Ground-state bootstrap of a chain of double wells

On the whole of ℝ³, with ħ = 1, H = ½(p_x² + p_y² + p_z²) + V and
  V = −(x² + y² + z²) + 0.5(x⁴ + y⁴ + z⁴) + 0.25(xy + yz) + 0.5x.
Bound the ground energy E₀ on both sides.

Bounds, including derived ones, are rounded outwards (lower ones down, upper ones up). Widths, growth factors and percentages come from the printed numbers.

Expanded, V = 0.5x⁴ + 0.5y⁴ + 0.5z⁴ − x² + 0.25xy − y² + 0.25yz − z² + 0.5x. The partial derivatives of V are
  V_x = 2x³ − 2x + 0.25y + 0.5
  V_y = 2y³ + 0.25x − 2y + 0.25z
  V_z = 2z³ + 0.25y − 2z
Stationarity, ⟨[H, O]⟩ = 0, gives
  O = xp_x: ⟨p_x²⟩ = 2⟨x⁴⟩ − 2⟨x²⟩ + 0.25⟨xy⟩ + 0.5⟨x⟩
  O = yp_y: ⟨p_y²⟩ = 2⟨y⁴⟩ + 0.25⟨xy⟩ − 2⟨y²⟩ + 0.25⟨yz⟩
  O = zp_z: ⟨p_z²⟩ = 2⟨z⁴⟩ + 0.25⟨yz⟩ − 2⟨z²⟩
  O = p_x: 2⟨x³⟩ − 2⟨x⟩ + 0.25⟨y⟩ + 0.5 = 0
  O = p_y: 2⟨y³⟩ + 0.25⟨x⟩ − 2⟨y⟩ + 0.25⟨z⟩ = 0
So E₀ = ⟨ε⟩, with ε = 1.5x⁴ + 1.5y⁴ + 1.5z⁴ − 2x² + 0.5xy − 2y² + 0.5yz − 2z² + 0.75x.

Every state has ⟨O†O⟩ ≥ 0, and the ground state also has ⟨O†[H, O]⟩ ≥ 0, as O cannot lower its energy. For O = ∂_x + W, with a polynomial W, these are ⟨P⟩ ≥ 0 and ⟨N⟩ ≥ 0, where
  P = xV_x + W² − W_x, N = ½V_xx − 2WV_x + 0.5|∇W|², and likewise in the other variables.

From below:
  O = ∂_x + 0.6 + 0.5x + 0.2y − 0.5x²: P₁ = 2.25x⁴ − 0.5x³ − 0.2x²y − 2.35x² + 0.45xy + 0.04y² + 2.1x + 0.24y − 0.14
  O = ∂_y − 0.3 + 0.3x + 0.6y + 0.2z + 0.2x²: P₂ = 0.04x⁴ + 2y⁴ + 0.12x³ + 0.24x²y + 0.08x²z − 0.03x² + 0.61xy + 0.12xz − 1.64y² + 0.49yz + 0.04z² − 0.18x − 0.36y − 0.12z − 0.51
  O = ∂_z + 0.2 − 0.1x + 0.2y + 0.5z − 0.1x²: P₃ = 0.01x⁴ + 2z⁴ + 0.02x³ − 0.04x²y − 0.1x²z − 0.03x² − 0.04xy − 0.1xz + 0.04y² + 0.45yz − 1.75z² − 0.04x + 0.08y + 0.2z − 0.46
  ε − 0.5P₁ − 0.5P₂ − 0.5P₃ = 0.35x⁴ + 0.5y⁴ + 0.5z⁴ + 0.18x³ + 0.01x²z − 0.795x² − 0.01xy − 0.01xz − 1.22y² + 0.03yz − 1.145z² − 0.19x + 0.02y − 0.04z + 0.555
This equals −1.5 + vᵀGv, where the positive pivots of G's Gaussian elimination show that it is a sum of squares:
  v = (z², y², x², z, y, x, 1), G = [0.5, 0, 0, 0, 0, 0, −0.585; 0, 0.5, 0, 0, 0, 0, −0.625; 0, 0, 0.35, 0.005, 0, 0.09, −0.415; 0, 0, 0.005, 0.025, 0.015, −0.005, −0.02; 0, 0, 0, 0.015, 0.03, −0.005, 0.01; 0, 0, 0.09, −0.005, −0.005, 0.035, −0.095; −0.585, −0.625, −0.415, −0.02, 0.01, −0.095, 2.055], pivots ≈ 0.50, 0.50, 0.35, 0.025, 0.021, 0.010, 0.065
Hence E₀ ≥ −1.5.

From above:
  O = ∂_x + 1.8x: N₄ = −7.2x⁴ + 10.2x² − 0.9xy − 1.8x + 0.62
  O = ∂_y + 2.1y: N₅ = −8.4y⁴ − 1.05xy + 11.4y² − 1.05yz + 1.205
  O = ∂_z + 2.2z: N₆ = −8.8z⁴ − 1.1yz + 11.8z² + 1.42
  −ε − 0.23N₄ − 0.19N₅ − 0.18N₆ + 0.18V_x + 0.03V_y + 0.01V_z = 0.156x⁴ + 0.096y⁴ + 0.084z⁴ + 0.36x³ + 0.06y³ + 0.02z³ − 0.346x² − 0.0935xy − 0.166y² − 0.1025yz − 0.124z² − 0.6885x − 0.0125y − 0.0125z − 0.53715
This equals −1.54 + vᵀGv:
  v = (z², y², x², z, y, x, 1), G = [0.084, 0, 0, 0.01, 0, 0, −0.098; 0, 0.096, 0, 0, 0.03, 0, −0.16; 0, 0, 0.156, 0, 0, 0.18, −0.29; 0.01, 0, 0, 0.072, −0.05125, 0, −0.00625; 0, 0.03, 0, −0.05125, 0.154, −0.04675, −0.00625; 0, 0, 0.18, 0, −0.04675, 0.234, −0.34425; −0.098, −0.16, −0.29, −0.00625, −0.00625, −0.34425, 1.00285], pivots ≈ 0.084, 0.096, 0.16, 0.071, 0.11, 0.0060, 0.041
Hence E₀ ≤ 1.54.

Give weight 1 to x, y and z and weight 2 to each momentum. Both conditions, for all O up to a total weight, and stationarity, for products of two such O, form a semidefinite program in the moments. Its least and greatest ⟨H⟩ bound E₀, and its duals are checked exactly. The width between the bounds is relative to the zero-point energy, E₀ − min V ≈ 2.60.

constraints | free moments | lower | upper | width | seconds
⟨V⟩ with position moments only | 34 | −2.6020 | none | — | 0.02
weight 2, without ⟨O†[H, O]⟩ ≥ 0 | 28 | −1.33 | none | — | 0.03
weight 2 (13 operators) | 46 | −1.33 | 1.03 | 0.91 | 0.06
weight 3 (32 operators) | 134 | −0.063 | 0.41 | 0.18 | 1
weight 4 (71 operators) | 263 | −0.00479 | 0.057 | 0.024 | 20

Trial states give E₀ ≤ 0.017 (Hartree product) and E₀ ≤ −0.00410 (24 oscillator states a variable).

With constraints left out at weight 3, each bound's distance from the opposite end of the best interval, [−0.00479, −0.00410], grows by the factor in brackets:

restriction | lower | upper
momenta appear in no product | −0.085 (×1.4) | 0.96 (×2.3)
no O above weight 2 mixes variables | −0.067 (×1.1) | 0.42 (×1.0)
no O above weight 2 mixes three variables | −0.063 (×1.0) | 0.41 (×1.0)
⟨O†[H, O]⟩ ≥ 0 only to weight 2, stationarity kept | −1.33 (×23) | 1.03 (×2.5)
⟨O†O⟩ only to weight 2 | −1.33 (×23) | 1.01 (×2.4)

The same constraints bound other means. The further columns are uncertified.

mean of | certified at weight 3 | a loose optimum at weight 2, without ⟨O†[H, O]⟩ ≥ 0 | Hartree product state
x | [−0.77, −0.31] | −0.10 | −0.66
y | [−0.37, 0.60] | 0.0047 | 0.28
z | [−0.48, 0.43] | −0.00023 | −0.11
x² | [0.70, 0.99] | 1.16 | 0.84
y² | [0.50, 0.88] | 1.23 | 0.64
z² | [0.50, 0.82] | 1.18 | 0.61
xy | [−0.56, 0.19] | −0.55 | −0.18
yz | [−0.47, 0.15] | −0.56 | −0.029
xz | [−0.34, 0.44] | 0.32 | 0.069

The covariance of x and y is in [−0.9, 0.7], which leaves its sign open. The variance of x is at least 0.107, so the dipole sum rule makes its polarizability at least 4 × 0.107² ≥ 0.045. A Gaussian with variances 0.3, 0.48 and 0.5, centred at (−0.7, 0.2, −0.05), gives E₀ ≤ 0.206, above the best upper bound by 8.1% of the zero-point energy.